Ground state of 6 logarithmic charges on the interval (−1, 2) beside 3 fixed charges

6 classical unit charges move on the interval (−1, 2), with the pair energy −ln|x − x′|. Each also has the energy U(x) = −5 ln|x + 1| − 5 ln|x| − (1/2) ln|x − 2|, from a charge 5 fixed at −1, a charge 5 fixed at 0 and a charge 1/2 fixed at 2. Find the lowest energy E₀, and how many charges lie on each side of 0.

Bounds, including the cost of any other n, are rounded outwards (lower ones down, upper ones up). Gaps come from the printed bounds.

With the order fixed, and the number n of charges left of 0, every term is convex, so the energy lies above its tangent plane and a stationary point is that sector's minimum. Following Stieltjes, let y = Π(x − x_i). The force on x_i from the other mobile charges is y″/(2y′), and must equal U′ = −5/(x + 1) − 5/x − (1/2)/(x − 2). So (x³ − x² − 2x)y″ + (21x² − 29x − 20)y′ vanishes at all 6 zeros of y, and is a multiple of y. The leading power fixes the factor as 156x + λ, with λ still free.

Moving 156xy to the left leaves a tridiagonal eigenvalue problem for λ:
1 ↦ −156x
x ↦ −135x² − 29x − 20
x² ↦ −112x³ − 60x² − 44x
x³ ↦ −87x⁴ − 93x³ − 72x²
x⁴ ↦ −60x⁵ − 128x⁴ − 104x³
x⁵ ↦ −31x⁶ − 165x⁵ − 140x⁴
x⁶ ↦ −204x⁶ − 180x⁵
The leading minors of λ minus this matrix, by the three-term recursion, are
λ
λ² + 29λ − 3120
λ³ + 89λ² − 7320λ − 187200
λ⁴ + 182λ³ − 7107λ² − 1101816λ + 7750080
λ⁵ + 310λ⁴ + 7141λ³ − 2816784λ² − 67051008λ + 2685795840
λ⁶ + 475λ⁵ + 49891λ⁴ − 3167319λ³ − 472121568λ² + 877633920λ + 378055641600
λ⁷ + 679λ⁶ + 141211λ⁵ + 5280645λ⁴ − 1158101424λ³ − 79717511232λ² + 931237585920λ + 62136610099200

The last has 7 real roots. Each gives a y with a different n, as isolating its zeros in interval arithmetic shows, so every sector is covered. Σx and E use the unrounded zeros.
λ | Σx | zeros | n | E, at least
−297.516 | −3.017 | −0.804, −0.687, −0.565, −0.441, −0.319, −0.2 | 6 | 66.1934
−223.378 | −0.625 | −0.779, −0.647, −0.511, −0.373, −0.237, 1.922 | 5 | 39.1650
−153.897 | 1.616 | −0.747, −0.597, −0.442, −0.285, 1.735, 1.952 | 4 | 17.6260
−88.89 | 3.713 | −0.706, −0.532, −0.349, 1.522, 1.813, 1.965 | 3 | 1.0125
−28.045 | 5.676 | −0.65, −0.437, 1.305, 1.634, 1.852, 1.972 | 2 | −11.0307
29.164 | 7.521 | −0.563, 1.096, 1.439, 1.696, 1.876, 1.976 | 1 | −18.7211
83.562 | 9.276 | 0.904, 1.243, 1.52, 1.738, 1.892, 1.979 | 0 | −22.111211
Each sector attains its E, so −22.111211 ≤ E₀ ≤ −22.111210, with n = 0. Any other n costs at least 3.3 more. For n = 0, y ≈ x⁶ − 9.276x⁵ + 35.43x⁴ − 71.23x³ + 79.39x² − 46.43x + 11.11.

Cluster bounds, for comparison. Averaging over all subsets of m charges, E is 30/(m(m − 1)) times the mean energy of a subset in the weaker field tU, with t = (m − 1)/5. The same equation gives a subset's minimum. The last column is the gap per pair, relative to the unit coupling.
m | t | best positions | minimum | factor | lower bound | gap
2 | 1/5 | 1.139, 1.952 | −2.11618 | 15 | −31.743 | 64%
3 | 2/5 | 1.032, 1.64, 1.966 | −5.36460 | 5 | −26.823 | 31%
4 | 3/5 | 0.972, 1.449, 1.79, 1.973 | −9.80098 | 5/2 | −24.503 | 16%
5 | 4/5 | 0.932, 1.328, 1.637, 1.856, 1.977 | −15.39085 | 3/2 | −23.087 | 6.5%